Finite-size gap criteria for a qutrit chain with a matrix-product ground state

On an infinite chain with the states |0⟩, |1⟩, |2⟩, Ω has amplitudes ⋯A(s₁)A(s₂)⋯, where
A(0) = [[1,1], [−1,1]]
A(1) = [[2,−1], [2,1]]
A(2) = [[1,1], [1,−1]]
In H = Σhᵢ, each h projects 2 adjacent sites on the kernel of their density matrix in Ω. Bound the bulk gap Δ.

All bounds are rounded outwards (lower ones down, upper ones up). The percentage width comes from the printed bounds, as does the percentage after “at least”, which is rounded down.

The entries of A(s₁)A(s₂) give the 2-site states that occur in Ω:
(1,1): 4|01⟩ + 2|02⟩ + 3|10⟩ + 2|11⟩ + |12⟩ + 4|21⟩ + 2|22⟩
(1,2): 2|00⟩ + |10⟩ − 3|11⟩ + 3|12⟩ + 2|20⟩
(2,1): −2|00⟩ + |10⟩ + 6|11⟩ + 3|12⟩ + 2|20⟩
(2,2): 2|01⟩ − 2|02⟩ + 3|10⟩ − |11⟩ + |12⟩ − 2|21⟩ + 2|22⟩
They span 4 of 9 dimensions. Products of length 2 span all 2×2 matrices and 3 sites have exactly 4 zero-energy states. So on any longer stretch those differ only by their end indices, and Ω is the infinite chain's only one. The range of h is the orthogonal complement, spanned by these vectors:
|01⟩ + |02⟩ − |21⟩ − |22⟩
|10⟩ − |12⟩ + |20⟩ − |22⟩
|01⟩ + |02⟩ − |10⟩ − |12⟩ + 2|20⟩ − |21⟩ + |22⟩
|01⟩ − 2|02⟩ − |10⟩ + |12⟩ − |20⟩ + |21⟩ − |22⟩
9|00⟩ + 4|11⟩ − 2|12⟩ − 2|21⟩ + |22⟩

H² is H plus anticommutators, and only those of overlapping terms can be negative. Projectors obey {h₁,h₂} ≥ −c(h₁ + h₂), where c² is the largest eigenvalue x < 1 of h₁h₂. Its distinct blocks with such an x above 0:
On the 27 states connected to |000⟩ h₁ and h₂ have ranks 15 and 15; x = 0.6988
So c ≤ 0.836: H² ≥ (1 − 2c)H has coefficient −0.672 and fails.

Finite-size criteria. Let εₘ be the least nonzero level of m consecutive terms. Here ε₅ ≥ 0.1410, so for weights wⱼ the translates of (Σwⱼhⱼ)² sum to at least ε₅(Σwⱼ)²H/5, by Cauchy–Schwarz. That sum counts the products of terms n apart with weight qₙ = Σwⱼwⱼ₊ₙ. Compared with q₁H², it lacks only products of commuting terms, which are ≥ 0, and h² = h bounds its excess.
Knabe's flat weights: w = (1, 1, 1, 1, 1), q = (5, 4, 3, 2, 1), so 4H² + H ≥ (5²/5)·0.1410H, which is empty unless ε₅ > 1/5.
Gosset and Mozgunov's j(m + 1 − j): w = (5, 8, 9, 8, 5), q = (259, 224, 154, 80, 25), so 224H² + 35H ≥ (35²/5)·0.1410H, which is empty unless ε₅ > 1/7.

The transfer map E(X) = ΣA(s)XA(s)ᵀ is [[6,0,0,3], [4,2,−2,−1], [4,−2,2,−1], [6,0,0,3]] on X₁₁,X₁₂,X₂₁,X₂₂. From x²(x − 4)(x − 9) = 0 its top eigenvalue is λ = 9, with left eigenvector L = diag(2, 1) and right R = [[3,1], [1,3]]. The next in modulus is 4, so the correlation length is 1.23.

One site has density matrix [[20,6,12], [6,41,10], [12,10,20]]/81. A single mode Σₓe^(ikx)(Oₓ − ⟨O⟩)Ω is orthogonal to Ω, so Δ is at most its energy f/S, where f and S are the Fourier sums over all x of ⟨O₀†HOₓ⟩ and of the connected Cₓ = ⟨O₀†Oₓ⟩. Cₓ and S come from unrounded values:
O | ⟨O⟩ | C₀, C₁, C₂ | f | k | S | Δ ≤
|0⟩⟨0| | 20/81 | 0.186, −76/6561, 16/6561 | 212/693 − (8/693) cos k | π | 52/243 | 135/91
|0⟩⟨1| | 2/27 | 365/729, 32/243, 40/729 | 7/11 + (34/693) cos k | 0 | 0.953 | 0.720
|0⟩⟨2| | 4/27 | 164/729, −4/243, 16/729 | 212/693 − (8/693) cos k | π | 220/729 | 81/77
|1⟩⟨0| | 2/27 | 176/729, 32/243, 40/729 | 736/6237 + (32/6237) cos k | 0 | 0.694 | 0.178
|1⟩⟨1| | 41/81 | 0.250, −304/6561, 64/6561 | 232/891 − (136/6237) cos k | π | 88/243 | 60/77
|1⟩⟨2| | 10/81 | 0.232, 224/6561, 40/6561 | 736/6237 + (32/6237) cos k | 0 | 0.321 | 0.384
|2⟩⟨0| | 4/27 | 164/729, −4/243, 16/729 | 0.266 − (64/6237) cos k | π | 220/729 | 0.916
|2⟩⟨1| | 10/81 | 0.491, 224/6561, 40/6561 | 0.635 + (226/6237) cos k | 0 | 0.580 | 1.16
|2⟩⟨2| | 20/81 | 0.186, −76/6561, 16/6561 | 0.2662 − (320/6237) cos k | 0 | 0.1677 | 1.29
Optimizing a plane wave of one tensor B that replaces the A's on 1, 2, 3, 4, 5 sites (8, 24, 72, 216, 648 parameters, 2 s) gives Δ ≤ 0.141, 0.1218, 0.1208, 0.1207, 0.1207 at k = 0.

The lower bounds from each length follow, but no length makes a finite-size criterion positive. A semidefinite program also finds a γ for which H² − γH splits into positive m-term pieces and positive distant products, so Δ ≥ γ.
m | largest matrix | εₘ ≥ | unknowns in the program | γ | seconds
2 | 27 | 0.1640 | 15 | fails (≈ −0.35) | 0.01
3 | 81 | 0.1539 | 276 | 0.106 | 0.1
4 | 243 | 0.1459 | 3003 | 0.1189 | 8
5 | 729 | 0.1410 | – | not run | 0.5

So 0.1189 ≤ Δ ≤ 0.1207, a width of 1.5% of the upper bound. The level ε₅ exceeds Δ by at least 16%.

Multiplying A(2) by t and rebuilding h gives these brackets, from γ on 3 terms and B on 4 sites:
t | correlation length | Δ
1/3 | 5.53 | 0 to 0.00423
1/2 | 3.59 | 0 to 0.0149
1 | 1.23 | 0.106 to 0.121
2 | 1.53 | 0.0727 to 0.109
3 | 3.00 | 0.00326 to 0.0356